Slowest relaxation of a stirred mixture of 3 species

N particles react by
2A ⇌ 2B, k = 2 forward, 2 back
2A ⇌ B + C, k = 1 forward, 1 back
2A ⇌ 2C, k = 2 forward, 2 back
A + B ⇌ A + C, k = 1 forward, 1 back
2B ⇌ B + C, k = 3 forward, 3 back
2B ⇌ 2C, k = 2 forward, 2 back
at rates k·nn′/N, or k·n(n − 1)/N for like reactants. Bound the master equation's least nonzero decay rate Δ, over all compositions, as N → ∞.

All bounds are rounded outwards (lower ones down, upper ones up). The percentage width comes from the printed bounds.

Write dp/dt = −Hp/N. Detailed balance holds at A:B:C = 1:1:1, so H is similar to a sum of positive terms hᵢⱼ, one for each pair of particles. Two particles: H = [[10,−4,−1,−4], [−4,14,−3,−4], [−2,−6,4,0], [−4,−4,0,8]] on AA,BB,BC,CC; H = [[1,−1], [−1,1]] on AB,AC. So a pair term has norm at most 17.608.

Upper bounds. The fractions obey a′ = −10a² + 4b² + 2bc + 4c², b′ = 5a² − ab + ac − 11b² + 2bc + 4c², c′ = 5a² + ab − ac + 7b² − 4bc − 8c². Near an equilibrium, linear observables are eigenfunctions up to an error of order 1/√N, so each nonzero eigenvalue x of the linearized dynamics is at least Δ. Its matrix is minus the Jacobian. For example, by composition A:B:C,
1:1:1 has [[20,−10,−10], [−10,21,−11], [−10,−11,21]]/3, x(x − 10)(3x − 32) = 0, so Δ ≤ 10.

Lower bounds. H² sums products of pair terms that coincide (≥ 0), share one particle (T) or are disjoint (R ≥ 0). If T + tR ≥ κH for n particles and some fixed t, averaging over the n-subsets of N particles gives T + tR(n − 3)/(N − 3) ≥ κH(N − 2)/(n − 2). For large N the left side is at most H², so Δ ≥ κ/(n − 2). For n = 3, κ is the least generalized eigenvalue away from the zero mode. On the classes of connected states on which H acts:
AAA,ABB,ABC,ACC: H = [[30,−4,−1,−4], [−12,16,−4,−4], [−6,−8,6,−2], [−12,−4,−1,10]], T = [[600,−86,−14,−86], [−258,102,−20,24], [−84,−40,36,−4], [−258,24,−2,66]], 112κ³ − 3271κ² + 22642κ − 42960 = 0, κ = 3.266
AAB,AAC,BBB,BBC,BCC,CCC: H = [[12,−2,−12,−2,−4,0], [−2,12,0,−4,−2,−12], [−4,0,42,−6,−4,0], [−2,−4,−18,22,−6,−12], [−4,−2,−12,−6,16,0], [0,−4,0,−4,0,24]], T = [[78,−28,−342,40,8,48], [−28,78,120,2,−20,−216], [−114,40,1230,−252,−108,72], [40,2,−756,378,−72,−288], [8,−20,−324,−72,192,0], [16,−72,72,−96,0,384]], κ = 2.870
So Δ ≥ 2.87.
For n = 4, t = 1, κ is the least generalized eigenvalue away from the zero mode. On the classes of connected states on which H acts:
the 9 states connected to AAAA: κ = 10.09
AAAB,AAAC,ABBB,ABBC,ABCC,ACCC: H = [[33,−3,−12,−2,−4,0], [−3,33,0,−4,−2,−12], [−12,0,45,−7,−4,0], [−6,−12,−21,25,−8,−12], [−12,−6,−12,−8,19,−3], [0,−12,0,−4,−1,27]], T + R = [[894,−144,−624,16,−82,72], [−144,894,144,−88,−44,−498], [−624,144,1620,−332,−80,96], [48,−264,−996,620,−136,−240], [−246,−132,−240,−136,362,−60], [72,−498,96,−80,−20,630]], κ = 11.78
So Δ ≥ 5.04.

Lower bounds on Δ as n grows. Knabe's version uses only the n-particle gap ε and the pair term's norm, and the other columns are κ/(n − 2):
n | largest matrix | gap ε of H ≥ | Knabe (ε − 17.608)/(n − 2) | t = 0 | t = 1 | t = 100 | seconds
3 | 6 | 9.003 | none | 2.87 | 2.87 | 2.87 | 0.03
4 | 9 | 18.84 | 0.616 | 3.19 | 5.04 | 7.92 | 0.03
5 | 12 | 30.35 | 4.24 | 4.22 | 6.22 | 9.23 | 0.03
7 | 20 | 52.51 | 6.9804 | 4.63 | 7.80 | 9.89 | 0.03
10 | 36 | 85.03 | 8.42 | 4.77 | 8.90 | 9.986 | 0.04
15 | 72 | 136 | 9.10 | 4.86 | 9.41 | 9.9942 | 0.07
25 | 182 | 236.3 | 9.50 | 4.92 | 9.68 | 9.9968 | 0.3

So 9.9968 ≤ Δ ≤ 10, a width of 0.032% of the upper bound. A worst state (uncertified) at n = 25, t = 100 has mean composition 34:33:33%, against 33:33:33% (100% in all before rounding) for the best equilibrium above.